Is there a complete gap above band 1 of a square lattice with plane group p4mm?

An atom in the infinite continuum has H = −∇² + V with

V = −0.5 (cos x + cos y) + 0.5 cos x cos y + 0.3 (cos 2x cos y + cos x cos 2y).

Lengths are in units of a/2π and energies of (2πħ/a)²/2m, for a square of side a. Reciprocal vectors G = (h, j) have integer entries, and |G|² = h² + j². Bound Δ = min E₂(k) − max E₁(k), over the whole Brillouin zone of the primitive cell.

Bounds are rounded outwards (lower ones down, upper ones up), and squared distances are rounded up. Percentages and bounds on Δ come from the printed numbers, unless marked “before rounding” or “by slope”.

Term by term V ≥ −(0.5×2 + 0.5×1 + 0.3×2) = −2.1, and subdividing the cell proves V ≥ v = −0.838. Treated as separate oscillators (uncertified), the wells give no gap above band 1, to the digits shown.

well at (in units of π) | per primitive cell | V | curvatures κ | quanta √(2κ) | lowest level
(0, 0.58) | 4 | −0.838 | 1.13, 1.19 | 1.50, 1.54 | 0.682
(1, 1) | 1 | 0.900 | 0.500, 0.500 | 1.00, 1.00 | 1.900

Symmetry and time reversal leave 1/8 of the zone, a triangle with corners Γ = (0, 0), X = (1/2, 0) and M = (1/2, 1/2), where |k|² ≤ 1/2. Plane waves up to a cutoff give upper bounds. On the rest H(k) ≥ d(G) = (|G| − |k|max)² − 0.838. If every d exceeds 0.8, subtracting Σ V|G⟩⟨G|V/(d − 0.8) over them (Schur) gives a lower matrix, whose levels below 0.8 are lower bounds at every k. Where a coarse search puts the edges, the two matrices give:

G² up to | waves | least d | E₁ at M | E₂ at X
2 | 9 | (√4 − 0.707)² − 0.838 ≈ 0.83 | [−3.867, 0.120] | [−1.319, 0.249]
5 | 21 | (√8 − 0.707)² − 0.838 ≈ 3.7 | [0.099, 0.110] | [0.2186, 0.2235]
13 | 45 | (√16 − 0.707)² − 0.838 ≈ 10.0 | [0.103430, 0.103439] | [0.220989, 0.221006]

With 45 waves, the symmetry points and corners show that Δ ≤ 0.222 − 0.103 = 0.119:

k | levels for V = 0 | E₁ | E₂
Γ | 0, 1 (×4) | [−0.198, −0.197] | [0.695, 0.696]
X | 1/4 (×2) | [−0.071, −0.070] | [0.220, 0.222]
M | 1/2 (×4) | [0.103, 0.104] | [0.270, 0.271]

In between, use that H(k) − |k|² is affine in k. Cut the domain into six cells and freeze the lowest state of each centre. Its energy is at least E₁ and convex in k, so the corners prove E₁ ≤ 0.122:

corners | top Ritz value there
Γ, X, (1/4, 1/4) | −0.176, 0.007, −0.091
(1/4, 1/4), X, (1/2, 1/4) | −0.054, −0.046, 0.007
(1/4, 1/4), (1/2, 1/4), (3/8, 3/8) | −0.083, 0.026, 0.019
(3/8, 3/8), (1/2, 1/4), (1/2, 3/8) | 0.037, −0.002, 0.061
(3/8, 3/8), (1/2, 3/8), (7/16, 7/16) | 0.023, 0.070, 0.076
(7/16, 7/16), (1/2, 3/8), M | 0.080, 0.065, 0.122

For E₂, cut the domain afresh, and in each cell add to the lower matrix a large multiple of the projector on the centre's lowest state. That has rank one, so the least eigenvalue μ is still at most E₂. For any point c, μ − |k − c|² is concave in k, so its least value at the corners bounds the whole cell. With rounded entries this gives E₂ ≥ 0.194:

corners | μ there | c | squared distance to c | least difference
Γ, (1/4, 0), (1/4, 1/4) | 0.695, 0.406, 0.389 | (0.25, 0.16) | 0.089, 0.026, 0.009 | 0.380
(1/4, 0), (3/8, 0), (3/8, 1/8) | 0.403, 0.275, 0.282 | (0.38, 0.03) | 0.018, 0.001, 0.010 | 0.272
(1/4, 0), (3/8, 1/8), (1/4, 1/4) | 0.408, 0.278, 0.385 | (3/8, 1/8) | 0.032, 0, 0.032 | 0.278
(1/4, 1/4), X, (1/2, 1/4) | 0.356, 0.201, 0.227 | (0.5, 0.07) | 0.095, 0.005, 0.033 | 0.194
(1/4, 1/4), (1/2, 1/4), M | 0.377, 0.220, 0.216 | (0.5, 0.38) | 0.080, 0.017, 0.015 | 0.201
(3/8, 0), X, (3/8, 1/8) | 0.274, 0.202, 0.280 | X | 0.016, 0, 0.032 | 0.202

Conversely, E₁ ≥ 0.103430 at M and E₂ ≤ 0.221006 at X, so Δ ≤ 0.117576. The slack is the distance to that, as a share of its size. Now bisect the worst cell repeatedly, each half keeping its parent's bound if that is better. Here the corner values and distances aren't rounded. For comparison, the last column uses only that √(E + 0.838) has slope at most 1 in k, with at least as many cells.

cells | max E₁ ≤ | min E₂ ≥ | Δ ≥ | slack | time | Δ ≥, by slope
1 + 1 | 0.211 | 0.119 | −0.092 | 178% | 5 ms | −1.031
6 + 6 | 0.122 | 0.196 | 0.074 | 37% | 42 ms | −0.352
24 + 24 | 0.10344 | 0.22056 | 0.11712 | 0.39% | 0.2 s | −0.035
24 + 100 | 0.103439 | 0.220989 | 0.117550 | 0.022% | 0.6 s | 0.072

So 0.117550 ≤ Δ ≤ 0.117576, and the gap is complete. Before rounding, the cutoff's uncertainty in the two levels behind the upper bound makes up nearly all of this interval. Discarding the cells whose bounds rule them out puts the maximum within 0.0028 of M and the minimum within 0.016 of X, up to symmetry, so the gap is indirect.

The same proof at other depths gives:

V scaled by | max E₁ | min E₂ | Δ
0.25 | [0.404, 0.405] | [0.292, 0.293] | [−0.113, −0.111]
0.5 | [0.306, 0.307] | [0.297, 0.298] | [−0.010, −0.008]
0.75 | [0.206, 0.207] | [0.270, 0.271] | [0.063, 0.065]
1 | [0.103430, 0.103439] | [0.220989, 0.221006] | [0.117550, 0.117576]

The gap opens between 0.5 and 0.75 times this depth.